Closed-form bounds for a benzenoid C₃₀H₁₆ hydrocarbon of eight rings in the Hubbard model

The molecule is C₃₀H₁₆, with the SMILES c1ccc2c(c1)ccc1c3cc4cccc5ccc6cc7cccc(c21)c7c3c6c54. Its 30 carbons, numbered in that order, have one π orbital each, and the 37 bonds are 1–2–3–4–5–6, 7–8–…–26, 27–28–29–30, 1–6, 4–26, 5–7, 9–26, 10–28, 12–30, 16–30, 19–29, 21–27 and 25–27. The Hamiltonian is H = −t Σ hᵢⱼ + U Σ nᵢ↑nᵢ↓, where hᵢⱼ = Σσ (c†ᵢσ cⱼσ + h.c.) hops along a bond. Here t = 1 and U = 2, so energies are in units of t.

We bracket E₀, the lowest energy of this finite lattice model with 30 π electrons, from the bond graph and its spectrum. Working figures are rounded, while bounds come from interval arithmetic.

Bounds are rounded outwards (lower ones down, upper ones up), and working figures to the nearest. Gaps and percentages come from the printed bounds, and a percentage after “at least” is rounded down.

The graph is bipartite, with the 15 atoms 1, 3, 5, 8, 10, 12, 14, 16, 18, 20, 22, 24, 26, 27 and 29 on one sublattice and 15 on the other, so by Lieb's theorem the ground state has spin 0. Its adjacency matrix A has no zero eigenvalues, and the eigenvalues are ±x, where y = x² solves y¹⁵ − 37y¹⁴ + 608y¹³ − … − 841 = 0. So x = 2.6718, 2.3967, 2.1913, 1.9692, 1.7940, 1.6218, 1.4673, 1.2481, 1.2330, 1.2043, 1, 0.8970, 0.7970, 0.6140 and 0.3022. Dropping the repulsion gives E₀ ≥ −2Σx ≥ −42.816.

Langer and Mattis's bound splits H − 15 by spin, into two copies of Tσ + 0.5Σsᵢ(nᵢσ − ½), where Tσ is one spin's hopping and sᵢ = 2nᵢ,−σ − 1 = ±1 is conserved. With s the diagonal matrix of those signs, each is at least −½tr√(A² + 0.25 − 0.5(As + sA)). Changing sign on one sublattice reverses only the last term, so by concavity it can be dropped:
E₀ ≥ 15 − tr√(A² + 0.25) ≈ 15 − 2(2.7182 + 2.4483 + 2.2476 + 2.0317 + 1.8624 + 1.6971 + 1.5502 + 1.3445 + 1.3305 + 1.3040 + 1.1180 + 1.0269 + 0.9409 + 0.7918 + 0.5842) = −30.9926, and the certified bound is E₀ ≥ −30.993.

Counting closed walks avoids the eigenvalues. From tr A² = 74, Jensen's inequality gives E₀ ≥ 15 − 30√(37/15 + 0.25) ≥ −34.447. The graph has 37 bonds, 58 two-bond paths, 93 three-bond paths, 14 three-armed stars and eight 6-cycles, so tr A⁴ = 2×37 + 4×58 = 306 and tr A⁶ = 2×37 + 12×58 + 6×93 + 12×14 + 12×8 = 1592. The Gauss rule with these moments of y = x² has nodes at the roots of 926y² − 6279y + 6043, 1.1613 and 5.6195, with weights 21.2159 and 8.7841. It can only overestimate √(y + 0.25), whose fourth derivative is negative, so E₀ ≥ −31.486, which recovers 86% of the 3.454 that Jensen lost.

From above, the free determinant has double occupancy 1/4 on each atom, so E₀ ≤ 15 − 2Σx ≤ −27.815. A self-consistent unrestricted determinant reaches −27.819, with |n↑ − n↓| = 0.23 (20), 0.19 (11), 0.17 (13, 15), 0.16 (22), 0.15 (17, 18), 0.14 (24), 0.11 (14), 0.10 (19, 23), 0.09 (10, 16), 0.08 (7, 12, 21, 25, 26, 28, 29), 0.07 (8, 9, 27, 30), 0.05 (3, 6) and 0.04 (1, 2, 4, 5) on the atoms in brackets.

The free determinant Φ can also be mixed with Σ(nᵢ↑ − ½)(nᵢ↓ − ½)Φ. Φ's bond orders pᵢⱼ = (sign A)ᵢⱼ run from 0.430 on 9–10 to 0.784 on 17–18. Before rounding, they have Σp⁴ = 4.810 over all pairs and Σp³ = 7.629 over bonds. By Wick's theorem the new state has norm² v = (30 + 2×4.810)/16 = 2.476, and lies (42.815 + 2×7.629)/(4v) = 5.864 above Φ. This two-state mixture has about −27.815 + 2.932 − √(2.932² + 4v), and gives E₀ ≤ −29.184.

With the two-state mixture, −30.993 ≤ E₀ ≤ −29.184, a gap of 6.2% of that state's binding energy from separate atoms. A matrix-product state of bond dimension 200 reaches −29.596, so at least 22% of that gap is on the upper side. Redoing the closed-form constructions at other U gives:

U | E₀ ≥ | ≤ free determinant | ≤ two-state mixture | gap to the best of these
0.25 | −40.997 | −40.940 | −40.966 | 0.076%
0.5 | −39.287 | −39.065 | −39.168 | 0.30%
1 | −36.176 | −35.315 | −35.710 | 1.3%
3 | −26.897 | −20.315 | −22.940 | 17%
4 | −23.617 | −12.815 | −16.827 | 40%